Weighted Anderson clusters for the spin-3/2 Heisenberg J₁–J₂ chain with biquadratic exchange

Each site n ∈ ℤ has a spin Sₙ of length 3/2 (ħ = 1), and

H = Σₙ [Sₙ·Sₙ₊₁ − 0.25 Sₙ·Sₙ₊₂ + 0.5 (Sₙ·Sₙ₊₁)² − 0.125 (Sₙ·Sₙ₊₂)²].

Bound the ground-state energy per site, e, by sharing each coupling among its copies in a finite cluster, equally and then optimally.

Gaps come from the printed, rounded bounds.

If the translates of K add up to H, then e is at least K's lowest level. All bounds are verified and rounded outwards. On S₁S₂S₃, equal shares give

K = (1/2) (S₁·S₂ + S₂·S₃) − (1/4) S₁·S₃ + (1/4) [(S₁·S₂)² + (S₂·S₃)²] − (1/8) (S₁·S₃)².

For total spin 5/2, with S₁ + S₂ of length 1, 2 or 3, the matrix is [[747/640, 9√35/32, 3√14/40], [9√35/32, 39/128, 0], [3√14/40, 0, 1623/640]]. The sectors of K begin at −45/128 ≈ −0.352 for total spin ½ (2 multiplets), −0.250 for 3/2 (4), −0.9913 for 5/2 (3), −45/128 ≈ −0.352 for 7/2 (2) and 459/128 ≈ 3.586 for 9/2 (1). So e ≥ −0.992.

On S₁…S₄, equal shares give

K = (1/3) (S₁·S₂ + S₂·S₃ + S₃·S₄) − (1/8) (S₁·S₃ + S₂·S₄) + (1/6) [(S₁·S₂)² + (S₂·S₃)² + (S₃·S₄)²] − (1/16) [(S₁·S₃)² + (S₂·S₄)²].

The lowest sectors of K begin at −0.472 for total spin 1 (9 multiplets), −0.753 for 2 (11), −0.743 for 3 (10) and −0.620 for 4 (6). So e ≥ −0.753.

The lowest multiplet has ⟨S₁·S₂⟩ = −1.28, ⟨S₂·S₃⟩ = −1.58 and ⟨S₃·S₄⟩ = −1.28; ⟨(S₁·S₂)²⟩ = 2.54, ⟨(S₂·S₃)²⟩ = 3.69 and ⟨(S₃·S₄)²⟩ = 2.54. To first order, moving part of a positive coupling to a copy with a higher mean raises the level. Optimizing and rounding gives

K = 0.42 S₁·S₂ + 0.16 S₂·S₃ + 0.42 S₃·S₄ − 0.125 S₁·S₃ − 0.125 S₂·S₄ + 0.16 (S₁·S₂)² + 0.18 (S₂·S₃)² + 0.16 (S₃·S₄)² − 0.0625 (S₁·S₃)² − 0.0625 (S₂·S₄)².

The lowest sectors of K begin at −0.450 for total spin 1, −0.72683 for 2, −0.72702 for 3 and −0.673 for 4. So e ≥ −0.728. This cluster's −0.725 in the table below uses the shares before rounding.

Matrix-product states of bond dimension χ give e ≤ −0.442 (χ = 2), −0.517 (χ = 4), −0.536 (χ = 8), −0.541 (χ = 16) and −0.543 (χ = 32 to 48). The table has each cluster's lower bound with equal shares, that level's total spin, and the bound with optimized shares. A gap is the distance to −0.543 as a fraction of that bound's depth below the infinite-temperature energy of 225/128.

cluster | states | equal shares | total spin | gap | optimized | gap | time
S₁S₂S₃ | 64 | −0.992 | 5/2 | 20% | −0.992 | 20% | 0.01 s
S₁…S₄ | 256 | −0.753 | 2 | 9.1% | −0.725 | 7.9% | 0.08 s
S₁…S₅ | 1024 | −0.715 | 7/2 | 7.5% | −0.652 | 4.7% | 0.4 s
S₁…S₆ | 4096 | −0.676 | 4 | 5.8% | −0.622 | 3.4% | 2 s
S₁…S₇ | 16384 | −0.655 | 9/2 | 4.9% | −0.604 | 2.7% | 10 s

So −0.604 ≤ e ≤ −0.543. The lower bound comes from the row S₁…S₇, by a separate certificate that is not printed. Optimized, S₁…S₅ already beats the −0.655 of seven spins with equal shares. On S₁…S₆ optimizing gains 0.054. With the rest kept equal, reweighting Sₙ·Sₙ₊₁ alone recovers 12% of the unrounded gain; Sₙ·Sₙ₊₂ alone, 37%; (Sₙ·Sₙ₊₁)² alone, 23%; (Sₙ·Sₙ₊₂)² alone, 4% (separate gains need not add up).

On S₁…S₇, the rounded shares below, listed from left to right, prove e ≥ −0.605. This cluster's −0.604 in the table above uses the shares before rounding. At the optimum, some state of the lowest level gives all copies of a term one mean. The means are uncertified.

term | copies' means at equal shares | new shares | common mean at the optimum | trial state
Sₙ·Sₙ₊₁ | −1.41, −1.51, −1.40, −1.40, −1.51, −1.41 | 0.103, 0.163, 0.234, 0.234, 0.163, 0.103 | −1.427 | −1.404
Sₙ·Sₙ₊₂ | 1.42, 0.46, 1.06, 0.46, 1.42 | −0.014, −0.072, −0.078, −0.072, −0.014 | 0.875 | 0.772
(Sₙ·Sₙ₊₁)² | 3.08, 3.62, 3.52, 3.52, 3.62, 3.08 | 0.045, 0.086, 0.119, 0.119, 0.086, 0.045 | 3.460 | 3.465
(Sₙ·Sₙ₊₂)² | 5.31, 5.68, 5.24, 5.68, 5.31 | −0.002, −0.04, −0.041, −0.04, −0.002 | 5.507 | 5.433

Periodic rings have the uncertified energies per site −0.5691 for 6 sites (inside [−0.604, −0.543]), −0.5165 for 7 (above) and −0.5569 for 8 (inside).

With coupling J on (Sₙ·Sₙ₊₂)², the cluster S₁…S₄ has these rounded best shares. The upper bounds use χ ≤ 16.

J | equal-share bound | shares of Sₙ·Sₙ₊₁ | Sₙ·Sₙ₊₂ | (Sₙ·Sₙ₊₁)² | (Sₙ·Sₙ₊₂)² | e ≥ | e ≤
−0.0625 | −0.414 | 0.38, 0.24, 0.38 | −0.125, −0.125 | 0.16, 0.18, 0.16 | −0.03125, −0.03125 | −0.395 | −0.207
−0.1875 | −1.115 | 0.4, 0.2, 0.4 | −0.125, −0.125 | 0.16, 0.18, 0.16 | −0.09375, −0.09375 | −1.088 | −0.884
−0.25 | −1.483 | 0.38, 0.24, 0.38 | −0.13, −0.12 | 0.15, 0.2, 0.15 | −0.13, −0.12 | −1.455 | −1.232
−0.375 | −2.779 | 0.25, 0.5, 0.25 | −0.125, −0.125 | 0.125, 0.25, 0.125 | −0.1875, −0.1875 | −2.712 | −1.942